Two spinless fermions in a quartic double well, in one dimension

Two spinless fermions (ħ = m = 1) move in the continuum on the whole line, in the potential v(x) = 0.1x⁴ − 0.4x². They have the Gaussian repulsion w(r) = exp(−r²). E is the lowest level, and E′ the second level.

Bounds, including those on v, orbital energies and Onsager's cost, are rounded outwards (lower ones down, upper ones up). Tabulated gaps come from the printed numbers.

Cutting the line at ±5 with Neumann conditions can only lower E, and v ≥ 52.500 outside. With one or two particles out there, their repulsion dropped and the rest bounded as below, the energy is at least −0.024 + 52.500 = 52.476 or 2 × 52.500 = 105.000. So a lower bound for |x| < 5 holds on the whole line, up to 52.476.

Inside the cuts, orbitals 1 to 4 have energies of at least −0.0234, 0.3764, 1.2567, 2.2605. Dropping w gives E ≥ −0.0234 + 0.3764 = 0.3530.

Onsager: w is positive definite, so the two particles with countercharges 0.7 and 0.7 at −1.25 and 1.25 have energy ≥ 0, self-terms included. In place of their repulsion, v gains 0.7w(|x + 1.25|) + 0.7w(|x − 1.25|), at a cost of ½(2 + 0.7² + 0.7²)w(0) + 0.49w(2.5) ≤ 1.491. The new levels inside the cuts give E ≥ 0.479 + 0.932 − 1.491 = −0.080, worse than dropping w.

A preliminary trial state gives E ≤ 0.43. Bazley's inequality w ≥ P[P(w + c)⁻¹P]⁻¹P − c holds for any projection P and shift c > 0. If P keeps the orbital products with energy under the cutoff 0.43 + c, all others stay at or above 0.43, and a finite matrix gives the bound. For the orbitals (1,2) alone, ⟨w⟩ ≈ 0.323 − 0.244 ≈ 0.079 would become 1/0.9415 − 1 ≈ 0.062 at c = 1. The cutoff 1.43 keeps (1,2) and (1,3), where 1/(w + 1) ≈ [[0.941, 0], [0, 0.888]]. From unrounded entries and orbital energies, H becomes [[0.415, 0], [0, 1.359]], which gives 0.415. The final trial state's main configurations in the first eight orbitals have these uncertified weights.
orbitals | energy | in that matrix's lowest state | in the final trial state
(1,2) | −0.0234 + 0.3764 = 0.3530 | 1.0000 | 0.9946
(2,3) | 0.3764 + 1.2567 = 1.6331 | left out | 0.0045
(3,4) | 1.2567 + 2.2605 = 3.5172 | left out | 0.0005
(1,4) | −0.0234 + 2.2605 = 2.2371 | left out | 0.0002
all others | – | under 0.0005 | 0.0002

Rayleigh–Ritz with walls at ±5 gives upper bounds, and gaps are relative to w's effect, 0.0692.
c | cutoff | Neumann states | lower | upper | gap | time
1 | 1.43 | 2 | 0.415 | 0.433 | 26% | 40 ms
3 | 3.43 | 6 | 0.4214 | 0.4249 | 5.1% | 40 ms
7 | 7.43 | 17 | 0.42218 | 0.42241 | 0.33% | 40 ms
15 | 15.43 | 48 | 0.4222255 | 0.4222299 | 0.0064% | 50 ms
At the fixed cutoff 7.43, c = 0.35 gives 0.419698, c = 3.5 gives 0.421990, c = 7 gives 0.422189 and c = 7.7 gives only the omitted states' 7.43 − 7.7 = −0.27. Altogether 0.4222255 ≤ E ≤ 0.4222299. Even without w, the enclosures of the orbital energies would leave a gap of 2.8×10⁻⁶.

The same method encloses the other states.
state | bound without w (inside the cuts) | main orbitals and weight | lower | upper | minus E
second level | 1.2333 | (1,3), 99% | 1.3734304 | 1.3734376 | [0.9512005, 0.9512121]
third level | 1.6331 | (2,3), 99% | 1.7830408 | 1.7830496 | [1.3608109, 1.3608241]

Other repulsions give:
w | E | E′ − E
0.1 exp(−r²) | [0.36093, 0.36095] | [0.88797, 0.88800]
0.25 exp(−r²) | [0.37222, 0.37223] | [0.89928, 0.89931]
0.5 exp(−r²) | [0.39001, 0.39002] | [0.91745, 0.91747]
1.5 exp(−r²) | [0.45060, 0.45061] | [0.98165, 0.98167]